Moment hierarchy for the spin-1/2 Heisenberg model on the checkerboard lattice, J = (0.3, 1)

Spins 1/2 sit on the infinite checkerboard lattice (a square lattice with both diagonals in every other square). Its 2D cell has two sites (A1, A2), and A2(1,0) is A2 shifted by (1,0) cells. Each cell's six bonds form two symmetry classes:
class 1, J₁ = 0.3: A1–A2, A1–A2(1,0), A1–A2(0,1), A1–A2(1,1) (making a connected net)
class 2, J₂ = 1: A1–A1(0,1), A2–A2(1,0) (making chains)
H = Σ J Sᵢ·Sⱼ counts each bond once, with ħ = 1. Bound the ground-state energy per site, e.

Bounds and proved ranges are rounded outwards (lower ends down, upper ends up), and a tiny safety margin can shift even round values. Gaps and percentages come from the printed numbers.

Let c₁, c₂ be the means of ⟨S·S⟩ over each class. Then e = 0.6 c₁ + c₂. Squares give a first bound. Their four-spin terms cancel by S×S = iS, and an unbonded pair is given its extreme S·S.
Let S be A1's spin, and L₁ the sum over A2, A2(1,0), A2(0,1), A2(1,1) and L₂ the sum over A1(0,1), A1(0,−1). For U = −2.09 S − 0.1 L₁ − 0.5 L₂ + iS×(0.19 L₁ + L₂) and V = 1.04 + S·(0.19 L₁ + L₂),
  0 ≤ U†·U + V² = 4.357675 + 1.5333 S·L₁ + 6.35 S·L₂ + 0.037075 L₁² + 0.385 L₁·L₂ + L₂².
On average S·L₁ = 4c₁, S·L₂ = 2c₂, L₁² ≤ 5 + 4c₂, L₁·L₂ ≤ 1 + 4c₁ and L₂² ≤ 2, so 7.6732 c₁ + 12.8483 c₂ ≥ −6.92805.
Multiplying by 0.07783 gives e ≥ −0.53922 + R, with the remainder R = 0.0028 c₁ + 0.00002 c₂ (rounded away from zero). Since c₁ ≥ −3/4 and c₂ ≥ −3/4, R ≥ −0.00212. So e ≥ −0.5414.

Any state bounds e from above. These repeat a unit along the given cell vectors, perhaps with commuting or disjoint gates on top, so that interval arithmetic can evaluate them on the infinite lattice.
optimized unit | repeated by | e ≤
four unentangled spins | (1,1) (1,−1) | −0.25 + 10⁻⁶
four spins with 12 commuting gates exp(−iθSᶻSᶻ), one a bond, in local axes | (1,1) (1,−1) | −0.4061
two 10-site clusters | (3,−1) (1,3) | −0.4258
two 10-site clusters joined by four 4-site gates | (3,−1) (1,3) | −0.4371

The matrix ⟨P†Q⟩ over any list of operators is positive semidefinite in every state. A ground state averaged over symmetries keeps its energy, so entries can be equated under translations and 8 point operations, and many vanish or coincide by spin symmetries and time reversal. Optimizing over the remaining entries, or moments, is a semidefinite program, whose dual certificate is verified in interval arithmetic. The list is centred on A1, with 1 included, and reach is the sum of an operator's sites' distances from the centre, in bonds. For example, with A1, A2, A1(0,1) as sites 0 to 2, the matrix's real part, summed over components, includes
P \ Q | S₀ | S₁ | S₂ | iS₀×S₁ | iS₀×S₂
S₀ | 3/4 | c₁ | c₂ | −c₁ | −c₂
S₁ | c₁ | 3/4 | ⟨S₁·S₂⟩ | c₁ | 0
S₂ | c₂ | ⟨S₁·S₂⟩ | 3/4 | 0 | c₂
iS₀×S₁ | −c₁ | c₁ | 0 | 3/8 − (1/2)c₁ | (1/2)⟨S₁·S₂⟩
iS₀×S₂ | −c₂ | 0 | c₂ | (1/2)⟨S₁·S₂⟩ | 3/8 − (1/2)c₂

rung | operators added (how many) | moments | e ≥ | relative gap to −0.4371 | uncertified c₁, c₂ | seconds
1 | Sᵢ to reach 1 (7) | 6 | −0.7501 | 72% | 0.00, −0.75 | <0.1
2 | Sᵢ to reach 4 (79) | 63 | −0.7501 | 72% | 0.00, −0.75 | <0.1
3 | Sᵢ·Sⱼ on bonds to reach 4 (52) | 145 | −0.5785 | 32% | −0.01, −0.57 | <0.1
4 | Sᵢ×Sⱼ on bonds to reach 5 (86) | 422 | −0.4676 | 7.0% | −0.03, −0.45 | 0.4
5 | rank-2 SᵢSⱼ on bonds to reach 4 (52) | 422 | −0.4676 | 7.0% | −0.03, −0.45 | 0.5
6 | products of spins two steps apart to reach 2 (75) | 950 | −0.4667 | 6.8% | −0.02, −0.45 | 1
7 | three-spin products to reach 2 (60) | 1355 | −0.4641 | 6.2% | −0.02, −0.45 | 2
8 | Sᵢ to reach 6 (167); Sᵢ·Sⱼ on bonds to reach 10 (316); rank-2 SᵢSⱼ on bonds to reach 6 (116); three-spin products to reach 4 (292) | 6704 | −0.4592 | 5.1% | −0.02, −0.45 | 75
Rank 2 is the symmetric traceless part of the tensor product, and pairs two steps apart get all three products. Three-spin products live on connected triples, as Sᵢ(Sⱼ·Sₖ) and Sᵢ·(Sⱼ×Sₖ). The levels of a two-arm star require 2c₂ ≥ −1, but rungs 1, 2 and 3 have −1.50, −1.50 and −1.14. Rung 4 has −0.90.

Starting from rung 7's −0.4641, each group of operators is either dropped or extended by one shell, and the extensions' gains were used to choose rung 8:
operators | e ≥ if dropped | next reach (how many) | moments | e ≥ if extended
Sᵢ | −0.4836 | 5 (119) | 1726 | −0.4620
Sᵢ·Sⱼ on bonds | −0.4641 | 5 (86) | 1503 | −0.4640
Sᵢ×Sⱼ on bonds | −0.4814 | 6 (116) | 1599 | −0.4640
rank-2 SᵢSⱼ on bonds | −0.4641 | 5 (86) | 1503 | −0.4641
products of spins two steps apart | −0.4647 | 3 (207) | 1964 | −0.4639
three-spin products | −0.4667 | 3 (140) | 1606 | −0.4623
Dropping Sᵢ costs most, 0.0195 or 72% of that rung's gap. Of the extensions that were run, that of Sᵢ gains most, 0.0021 or 7.8% of that rung's gap. Adding Sᵢ·Sⱼ on bonds gained 0.1716 at first, but none of that is lost by dropping them now.

Rung 8 raises the −0.5414 worked out above to −0.4592, with a separate certificate that isn't printed. So −0.4592 ≤ e ≤ −0.4371, which is 0.1871 to 0.2092 below the unentangled state's −0.25. Diagonalizing 20 sites with periods (3,−1) (1,3) gives an uncertified −0.4539. Minimizing and maximizing a mean under rung 7 and e ≤ −0.4371 bounds it too.
symmetry-averaged mean | rung 8, uncertified | best trial state | proved range
c₁ | −0.015 | −0.001 | −0.060 to 0.021
c₂ | −0.450 | −0.436 | −0.459 to −0.401
S·S on A1–A1(1,0) (2 steps) | −0.0003 | not run | −0.234 to 0.192
S·S on A1–A1(1,1) (2 steps) | 0.002 | not run | −0.211 to 0.189
S·S on A1–A1(2,0) (3 steps) | 0.008 | not run | ≥ −0.309
S·S on A1–A2(−1,−1) (3 steps) | −0.007 | not run | −0.143 to 0.115
S·S on A1–A1(2,2) (4 steps) | 0.007 | not run | not run

At other values of J₁, rung 7 and a state with commuting gates, its repeating unit and angles chosen afresh for each row, give these bounds, beside the rung's uncertified means:
J₁ | e ≥ | e ≤ | relative gap | c₁ | c₂ | S·S on A1–A1(1,0)
−0.3 | −0.4634 | −0.4060 | 14% | 0.01 | −0.46 | 0.001
−0.1 | −0.4596 | −0.4046 | 14% | 0.01 | −0.46 | 0.00
0.1 | −0.4597 | −0.4046 | 14% | −0.01 | −0.46 | 0.001
0.5 | −0.4727 | −0.4093 | 15% | −0.03 | −0.45 | 0.004
0.7 | −0.4864 | −0.4147 | 17% | −0.04 | −0.43 | 0.005
1.1 | −0.5957 | −0.4960 | 20% | −0.29 | 0.05 | 0.12